Density-matrix bounds for glyoxylic acid (C₂H₂O₃) as it twists about C1–C2, (6e, 6o)

The model geometry is planar Cs, with these bond lengths in Å: C1–O1 1.32; C1–O2 1.20; C1–C2 1.53; C2–O3 1.19; O1–H1 0.97; C2–H2 1.10. Angles: O1–C1–C2 113°, O2–C1–C2 123°, O3–C2–C1 125°, H2–C2–C1 112°, H1–O1–C1 112°. Dihedrals: O1–C1–C2–O3 0°, H1–O1–C1–C2 180°. From there the two halves turn rigidly about C1–C2, until the dihedral O1–C1–C2–O3 is θ = 0°, 30°, 60°, 90°, 120°, 150° and 180°. At each point H is the Coulomb Hamiltonian of 6 electrons in the 6 natural orbitals of a singlet CASSCF/6-31G solution, with 16 inner orbitals kept full. This finite model is defined by its integrals in double precision, and its lower bounds say nothing about the continuum.

Orbitals at 0° (main atomic weights):
1: σ(C1–C2); C2 2p 34%, C1 2p 32%, C1 2s 16%
2: π(C1–O2); O2 2p 53%, C1 2p 29%
3: π(C2–O3); O3 2p 54%, C2 2p 31%
4: π*(C2–O3); C2 2p 38%, O3 2p 33%
5: π*(C1–O2, C1–C2); C1 2p 45%, C2 2p 20%, O2 2p 20%
6: σ*(C1–C2); C2 2p 28%, C1 2p 23%, C1 2s 21%

E(θ) is H's lowest singlet eigenvalue, in millihartree (mEh) from −301.318 hartree. The correlation energy will mean its depth below the restricted Hartree–Fock solution of H that is reached from Φ, the closed-shell determinant of these orbitals with most weight in that state. How do the lower bounds hold up along this path, and do MP2 or coupled cluster fall below them?

Energy bounds are rounded outwards (lower ones down, upper ones up), and MP2, CCSD and CCSD(T) energies towards E. The bounds' gaps, and the percentages that follow, come from the printed numbers.

⟨H⟩ is linear in the one- and two-electron density matrices (the moments), so its minimum under conditions that every state obeys is a lower bound, here certified in interval arithmetic. The minimizing moments are called the optimum. With annihilators a, occupations n = a†a and their total N, ⟨B†B⟩ ≥ 0 for any linear combination B of monomials aa (D), a†a† (Q) or a†a (G). For aaa (T1) or a†aa (T2), the three-electron terms cancel in ⟨B†B + BB†⟩ ≥ 0. The moments are spin-invariant, and obey the sum rules ⟨X(N − 6)⟩ = ⟨XS_z⟩ = 0 for X = 1 or a†a.

Full CI gives the trial state Ψ, which is numerically exact, so the gaps below are the lower bounds' own slack.
θ | natural occupations | weight of Φ | correlation energy | E ≤
0° | 1.98 1.93 1.90 0.11 0.06 0.02 | 0.90 | 96.4 | −97.232
30° | 1.98 1.93 1.90 0.11 0.06 0.02 | 0.91 | 95.9 | −94.925
60° | 1.98 1.93 1.90 0.10 0.07 0.02 | 0.91 | 95.0 | −90.423
90° | 1.98 1.93 1.90 0.10 0.07 0.02 | 0.91 | 94.9 | −88.221
120° | 1.98 1.93 1.90 0.10 0.07 0.02 | 0.91 | 95.7 | −90.498
150° | 1.98 1.93 1.90 0.11 0.07 0.02 | 0.90 | 96.9 | −94.737
180° | 1.98 1.93 1.90 0.11 0.06 0.02 | 0.90 | 97.5 | −96.769

Lower bounds, with each gap as a share of the correlation energy:
θ | DQ | DQG | DQG+T1 | DQG+T1+T2
0° | −308 (219%) | −103.15 (6.1%) | −98.065 (0.86%) | −97.323 (0.094%)
30° | −297 (211%) | −100.60 (5.9%) | −95.695 (0.80%) | −95.003 (0.081%)
60° | −278.0 (197%) | −95.42 (5.3%) | −91.017 (0.63%) | −90.473 (0.053%)
90° | −276.2 (198%) | −92.60 (4.6%) | −88.772 (0.58%) | −88.255 (0.036%)
120° | −297 (216%) | −95.61 (5.3%) | −91.135 (0.67%) | −90.556 (0.061%)
150° | −326 (239%) | −100.60 (6.1%) | −95.573 (0.86%) | −94.828 (0.094%)
180° | −339 (248%) | −102.91 (6.3%) | −97.705 (0.96%) | −96.874 (0.11%)
mean seconds | 0.07 | 0.2 | 0.3 | 1.7

Next is the DQG optimum, uncertified. An eigenvalue is the least value of a condition's mean square over B with coefficients of norm 1 (– if above −10⁻⁵).
θ | DQG gap | largest difference from Ψ's occupations | T1 eigenvalue | T2 eigenvalue | gap closed by T1
0° | 5.918 | 0.0059 | −0.0048 | −0.0075 | 86%
30° | 5.675 | 0.0052 | −0.0046 | −0.0076 | 86%
60° | 4.997 | 0.0043 | −0.0046 | −0.0074 | 88%
90° | 4.379 | 0.0035 | −0.0043 | −0.0067 | 87%
120° | 5.112 | 0.0044 | −0.0045 | −0.0076 | 88%
150° | 5.863 | 0.0054 | −0.0047 | −0.0077 | 86%
180° | 6.141 | 0.0062 | −0.0050 | −0.0078 | 85%

At 0°, Ψ has the leading weights |222000⟩ 0.905, |220200⟩ 0.032, |211110⟩ 0.016 (digits are occupations of that point's natural orbitals, in order). The DQG optimum violates T2, for example on orbitals 1 [σ(C1–C2)], 3 [π(C2–O3)], 4 [π*(C2–O3)] and 6 [σ*(C1–C2)]. Take B₁ = a†₄↓a₆↓a₆↑ and B₂ = a†₃↑a₆↑a₁↑ (braces are anticommutators).
rounded mean of | Ψ | DQG
{B₁†, B₁} = (1−n₄↓)n₆↑n₆↓ + n₄↓(1−n₆↑)(1−n₆↓) = n₄↓ − n₄↓n₆↑ − n₄↓n₆↓ + n₆↑n₆↓ | 0.0634 | 0.0654
{B₂†, B₂} = n₁↑(1−n₃↑)n₆↑ + (1−n₁↑)n₃↑(1−n₆↑) | 0.0013 | −0.0006
{B₁†, B₂} = −[n₆↑ + (1−n₆↑)]a†₃↑a†₆↓a₄↓a₁↑ = −a†₃↑a†₆↓a₄↓a₁↑ | 0.0062 | 0.0110
The last column's −0.0006 for B₂ is already impossible, and the cross term makes it worse. For B = B₁ − 4B₂, ⟨B†B + BB†⟩ = 0.0654 − 16×0.0006 − 8×0.0110 = −0.0322, against 0.0346 in Ψ. Alone, this 2×2 block gives E ≥ −103.02, closing 2.2% of the gap.

That optimum also violates T1, for example on orbitals 1 [σ(C1–C2)], 5 [π*(C1–O2, C1–C2)] and 6 [σ*(C1–C2)]. Take B₁ = a₆↑a₅↑a₁↓ and B₂ = a₆↑a₅↓a₁↑.
rounded mean of | Ψ | DQG
{B₁†, B₁} = n₁↓n₅↑n₆↑ + (1−n₁↓)(1−n₅↑)(1−n₆↑) = 1 − n₁↓ − n₅↑ − n₆↑ + n₁↓n₅↑ + n₁↓n₆↑ + n₅↑n₆↑ | 0.0008 | −0.0006
{B₂†, B₂} = n₁↑n₅↓n₆↑ + (1−n₁↑)(1−n₅↓)(1−n₆↑) | 0.0011 | −0.0006
{B₁†, B₂} = [n₆↑ + (1−n₆↑)]a†₁↓a†₅↑a₅↓a₁↑ = a†₁↓a†₅↑a₅↓a₁↑ | 0.0003 | 0.0016
The last column's −0.0006 for B₁ is already impossible, and the cross term makes it worse. For B = B₁ − B₂, ⟨B†B + BB†⟩ = −0.0006 − 0.0006 − 2×0.0016 = −0.0044, against 0.0013 in Ψ. Alone, this 2×2 block gives E ≥ −103.07, closing 1.4% of the gap.

At 90°, Ψ has the leading weights |222000⟩ 0.909, |220200⟩ 0.045, |202020⟩ 0.033. The DQG optimum violates T2, for example on orbitals 1 [σ(C1–C2)], 2 [π(C1–O2)], 5 [π*(C1–O2)] and 6 [σ*(C1–C2)]. Take B₁ = a†₆↓a₅↑a₁↑ and B₂ = a†₅↓a₅↑a₂↑.
rounded mean of | Ψ | DQG
{B₁†, B₁} = n₁↑n₅↑(1−n₆↓) + (1−n₁↑)(1−n₅↑)n₆↓ = n₆↓ + n₁↑n₅↑ − n₁↑n₆↓ − n₅↑n₆↓ | 0.0436 | 0.0420
{B₂†, B₂} = n₂↑n₅↑(1−n₅↓) + (1−n₂↑)(1−n₅↑)n₅↓ | 0.0007 | 0.0000
{B₁†, B₂} = −[n₅↑ + (1−n₅↑)]a†₁↑a†₅↓a₆↓a₂↑ = −a†₁↑a†₅↓a₆↓a₂↑ | 0.0049 | 0.0079
In the last column B₂ has a mean square of about zero, which by Cauchy–Schwarz leaves no room for such a cross term. For B = B₁ − 4B₂, ⟨B†B + BB†⟩ = 0.0420 + 16×0.0000 − 8×0.0079 = −0.0212, against 0.0156 in Ψ. Alone, this 2×2 block, the better of two tried, gives E ≥ −92.25, closing 8.0% of the gap.

At 180°, where the DQG gap is largest in mEh, Ψ has the leading weights |222000⟩ 0.904, |220200⟩ 0.030, |211110⟩ 0.019. The DQG optimum violates T1, for example on orbitals 1 [σ(C1–C2)], 2 [π(C1–O2)], 5 [π*(C1–O2, C1–C2)] and 6 [σ*(C1–C2)]. Take B₁ = a₆↓a₆↑a₂↑ and B₂ = a₆↑a₅↓a₁↑.
rounded mean of | Ψ | DQG
{B₁†, B₁} = n₂↑n₆↑n₆↓ + (1−n₂↑)(1−n₆↑)(1−n₆↓) = 1 − n₂↑ − n₆↑ − n₆↓ + n₂↑n₆↑ + n₂↑n₆↓ + n₆↑n₆↓ | 0.0434 | 0.0410
{B₂†, B₂} = n₁↑n₅↓n₆↑ + (1−n₁↑)(1−n₅↓)(1−n₆↑) | 0.0011 | −0.0006
{B₁†, B₂} = −[n₆↑ + (1−n₆↑)]a†₂↑a†₆↓a₅↓a₁↑ = −a†₂↑a†₆↓a₅↓a₁↑ | −0.0046 | −0.0083
The last column's −0.0006 for B₂ is already impossible, and the cross term makes it worse. For B = B₁ + 3B₂, ⟨B†B + BB†⟩ = 0.0410 − 9×0.0006 − 6×0.0083 = −0.0142, against 0.0257 in Ψ. Alone, this 2×2 block gives E ≥ −102.77, closing 2.3% of the gap.

That optimum also violates T2, for example on orbitals 1 [σ(C1–C2)], 3 [π(C2–O3)], 4 [π*(C2–O3)] and 6 [σ*(C1–C2)]. Take B₁ = a†₄↓a₆↓a₆↑ and B₂ = a†₃↑a₆↑a₁↑.
rounded mean of | Ψ | DQG
{B₁†, B₁} = (1−n₄↓)n₆↑n₆↓ + n₄↓(1−n₆↑)(1−n₆↓) = n₄↓ − n₄↓n₆↑ − n₄↓n₆↓ + n₆↑n₆↓ | 0.0635 | 0.0655
{B₂†, B₂} = n₁↑(1−n₃↑)n₆↑ + (1−n₁↑)n₃↑(1−n₆↑) | 0.0013 | −0.0006
{B₁†, B₂} = −[n₆↑ + (1−n₆↑)]a†₃↑a†₆↓a₄↓a₁↑ = −a†₃↑a†₆↓a₄↓a₁↑ | 0.0063 | 0.0114
The last column's −0.0006 for B₂ is already impossible, and the cross term makes it worse. For B = B₁ − 4B₂, ⟨B†B + BB†⟩ = 0.0655 − 16×0.0006 − 8×0.0114 = −0.0353, against 0.0339 in Ψ. Alone, this 2×2 block gives E ≥ −102.77, closing 2.3% of the gap.

MP2, CCSD (iterated from the CISD amplitudes) and CCSD(T) are floating-point values for the same H, on the restricted Hartree–Fock solution that Φ relaxes to. A ? means that the printed bounds do not decide. Unmarked values lie above E.
θ | HOMO–LUMO gap (hartree) | MP2 | CCSD | CCSD(T)
0° | 0.66 | −58.0 | −96.81 | −97.145
30° | 0.67 | −56.0 | −94.58 | −94.855
60° | 0.71 | −51.8 | −90.252 | −90.406
90° | 0.74 | −49.7 | −88.154 | −88.241 ?
120° | 0.71 | −51.6 | −90.339 | −90.496
150° | 0.67 | −55.4 | −94.42 | −94.692
180° | 0.65 | −57.2 | −96.37 | −96.709
None of the values shown falls below a lower bound.

One point's lower bound and another's upper bound enclose E(90°) − E(0°), which the trial energies put at 9.011.
conditions | at least | at most | width over that
DQG | −92.60 − (−97.232) = 4.632 | −88.221 − (−103.15) = 14.929 | 114%
DQG+T1 | −88.772 − (−97.232) = 8.46 | −88.221 − (−98.065) = 9.844 | 15%
DQG+T1+T2 | −88.255 − (−97.232) = 8.977 | −88.221 − (−97.323) = 9.102 | 1.4%
DQG+T1+T2 proves that 0° is the lowest of these points in this orbital space, whereas DQG+T1 cannot rule out 180°.